10 repelling beads joined by 18 springs

Classical beads a to j move in three dimensions. Each of the springs ab, ac, aj, bc, bf, bg, cd, ci, de, df, di, ef, ej, fg, gh, gi, hi, hj has the energy r²/2, and each of the 45 pairs of beads adds 1/r, r being their distance. Springs can cross. Enclose the lowest energy E₀.

Bounds are rounded outwards (lower ones down, upper ones up), the best c down, and energies in other dimensions up. Unless stated otherwise, gaps come from the printed bounds.

For any w > 0, 1/r ≥ m(w) − wr²/2 with m = (3/2)w^(1/3), and equality at w = 1/r³. Giving each pair a weight w leaves Σ m(w) plus a quadratic form in the positions, with the matrix Ω = L − L(w), where L is the springs' graph Laplacian and L(w) that of the weights. So Ω ⪰ 0 proves E₀ ≥ Σ m(w).

Equal weights. The degrees are 3, 4, 4, 4, 3, 4, 4, 3, 4, 3, and det(λ − L) = λ(λ − 2)³(λ − 3)(λ − 5)³(λ − 6)². Its lowest nonzero root, 2, must cover the eigenvalue 10w of L(w), so w = 0.2 and E₀ ≥ 39.47.

Paths. There are 18, 27 pairs at graph distances D = 1, 2. Try w = c/D³. By Cauchy–Schwarz a pair's r² is at most D times the sum of r² along a shortest path, so it loads each spring there by c/D², shared equally among such paths. The loads, divided by c, are
aj ej hj: 1 + 4/4 = 2
ab ac bf bg cd ci de di ef fg gh hi: 1 + 3/4 = 1.75
bc df gi: 1 + 2/4 = 1.5
Loads up to 1 keep Ω ⪰ 0, so c ≈ 0.5000. The unrounded c gives m ≈ 1.1906, 0.5953 and E₀ ≥ 37.50. Testing Ω directly allows c = 0.6666, for 41.27.

Free weights. E is convex in the Gram matrix of the beads, so its minimum in 9 dimensions is easy to find, and its unrounded distances give the best w, here rounded down.
pairs | D | r | w | m | r in 3D
ab ac de ef gh hi | 1 | 1.238 | 0.527 | 1.2116 | 1.06–1.48
aj ej hj | 1 | 1.386 | 0.375 | 1.0817 | 1.29–1.53
bc df gi | 1 | 1.157 | 0.645 | 1.2960 | 1.02–1.05
bf bg cd ci di fg | 1 | 1.252 | 0.508 | 1.1969 | 1.20–1.44
ad af ag ai be bh ce ch dh eg ei fh | 2 | 2.021 | 0.121 | 0.7419 | 1.40–2.36
ae ah eh | 2 | 2.037 | 0.118 | 0.7357 | 1.98–2.35
bd bi cf cg dg fi | 2 | 1.705 | 0.201 | 0.8787 | 1.18–1.97
bj cj dj fj gj ij | 2 | 1.962 | 0.132 | 0.7637 | 1.29–2.31
Ω has the diagonal 0.851, 1.036, 1.036, 1.036, 0.851, 1.036, 1.036, 0.851, 1.036, 1.083, and exact elimination finds only the positive pivots 0.851, 0.773, 0.279, 0.767, 0.267, 0.03, 0.01, 0.02, 0.004. So E₀ ≥ 42.54. Weights of 14 digits (<0.01 s) give 42.57, and with the best of 150 descents in 3D,
42.57 ≤ E₀ ≤ 43.60.

Relative to the upper bound, the gap is 9.5% with equal weights, 14% with paths, 5.3% with the best c and 2.4% with free weights. The relaxed optimum spans 4 dimensions (numerically), with Σx² = 3.74, 3.64, 3.64, 2.01 along its principal axes. The trial has Σx² = 4.93, 4.52, 4.02. Of the gap, from unrounded values, 7.3% is the quadratic form Ω, and the tangents lose 92.7%, led by the rows of ad (25.4%), bd (24.8%) and bj (16.9%). The best energies found in 1D (60.37) and in 2D (46.32) obey the same bound.